Do 5dσ and 5gπ cross in SN²²⁺?

An electron in ℝ³ has H = −½Δ − 16/r_A − 7/r_B in atomic units, with A and B fixed R apart. In ξ = (r_A+r_B)/R and η = (r_B−r_A)/R, the level 5dσ has axial angular momentum m = 0, 2 nodes in ξ and 2 nodes in η, and 5gπ has m = 1, no node in ξ and 3 nodes in η (the names are those of the united atom). Are their energies E(R) ever equal?

Bounds are rounded outwards (lower ones down, upper ones up). The column "apart by at least" and the percentage come from the printed bounds.

5dσ starts from charge 23's 5d as −529/50 − 9.028R². 3sσ, 4pσ and 5dσ never cross, so at large R they end at −128/9 (n = 3 on A), −8 (n = 4 on A) and −128/25 (n = 5 on A), 5dσ with parabolic numbers n₁ = 2, n₂ = 2. There it is about −128/25 − 7/R.
5gπ starts from charge 23's 5g as −529/50 − 1.163R². 2pπ, 3dπ, 4fπ and 5gπ never cross, so at large R they end at −32 (n = 2 on A), −128/9 (n = 3 on A), −8 (n = 4 on A) and −49/8 (n = 2 on B), 5gπ with parabolic numbers n₁ = 0, n₂ = 0. There it is about −49/8 − 16/R.
These series put 5dσ lower at small R and 5gπ lower at large R.

With E = −2p²/R², 2r_Ar_B(H−E) is the sum of X = −∂(ξ²−1)∂ + m²/(ξ²−1) + p²(ξ²−1) − 23Rξ on ξ > 1 and Y = −∂(1−η²)∂ + m²/(1−η²) + p²(1−η²) − 9Rη on |η| < 1. 5dσ pairs X's third eigenvalue α with Y's third β, and 5gπ the lowest with the fourth. As α + β grows with p and vanishes at the level, a level is above a trial energy exactly when its α + β > 0 there. On Laguerre and Legendre series, X and Y are diagonal plus a sum of squares. Dropping the squares beyond a cut gives exact floors under α and β, and zeroing the coefficients beyond it gives ceilings.
At R = 0.6 and p = 1.45, 5dσ has α ≤ −7.9 and β ≤ 7.7, so α + β ≤ −0.2; 5gπ has α ≥ −20.1 and β ≥ 21.2, so α + β ≥ 1.1. So 5dσ < −2(1.45/0.6)² < 5gπ.
At R = 1 and p = 2.4, 5dσ has α ≥ −9 and β ≥ 10, so α + β ≥ 1; 5gπ has α ≤ −23.8 and β ≤ 23.5, so α + β ≤ −0.3. So 5gπ < −2(2.4/1)² < 5dσ.
Hence they cross between 0.6 and 1. At 1, cuts at N Laguerre and L Legendre terms give:
N | L | 5gπ | 5dσ | apart by at least | time
4 | 5 | [−13.3, −11.5] | [−11.0, −10.6] | 0.5 | 6 ms
4 | 7 | [−11.81, −11.76] | [−10.77, −10.69] | 0.99 | 6 ms
5 | 9 | [−11.78, −11.77] | [−10.74, −10.73] | 1.03 | 6 ms

Bisecting [0.6, 1], with cuts that enclose each level to 1/30 of their difference before rounding:
R | 5dσ | 5gπ | lower | N, L (each the larger of the two levels')
0.8 | [−11.347, −11.346] | [−11.376, −11.374] | 5gπ | 5, 8
0.7 | [−11.65, −11.63] | [−11.20, −11.18] | 5dσ | 5, 7
0.75 | [−11.50, −11.49] | [−11.29, −11.27] | 5dσ | 5, 7
0.78 | [−11.407, −11.405] | [−11.337, −11.336] | 5dσ | 5, 8
0.79 | [−11.377, −11.376] | [−11.356, −11.355] | 5dσ | 5, 8
0.795 | [−11.3616, −11.3614] | [−11.3653, −11.3651] | 5gπ | 5, 9
0.792 | [−11.371, −11.370] | [−11.360, −11.359] | 5dσ | 5, 8
0.794 | [−11.3645, −11.3644] | [−11.3633, −11.3632] | 5dσ | 6, 9
A crossing lies in [0.794, 0.795], a range of 0.13%. The product RE falls as R grows, by the virial theorem, so the energy there is between 0.795×(−11.362)/0.794 ≥ −11.377 and 0.794×(−11.364)/0.795 ≤ −11.349, using long cuts for 5dσ's floor at 0.795 and its ceiling at 0.794.

There, uncertified, 5dσ has kinetic energy 9.00, ⟨ξ⟩ = 2.20 and ⟨η⟩ = −0.36 in its eigenfunctions of X and Y, and 5gπ has 12.90, 2.34 and −0.08, so the slopes differ by 3.90/0.794 ≈ 4.9.

Since RE falls, on a stretch [x, y] the difference 5dσ − 5gπ is at least (y × 5dσ's floor at y − x × 5gπ's ceiling at x)/y:
on [1.41, 2], (1.41×12.3 − 2×8.4)/2 ≥ 0.271;
on [1.18, 1.41], (1.18×12 − 1.41×9.6)/1.41 ≥ 0.442;
on [1.06, 1.18], (1.06×11.8 − 1.18×10.3)/1.18 ≥ 0.300;
on [1, 1.06], (1×11.7 − 1.06×10.6)/1.06 ≥ 0.437.
That excludes a crossing from 1 to 2.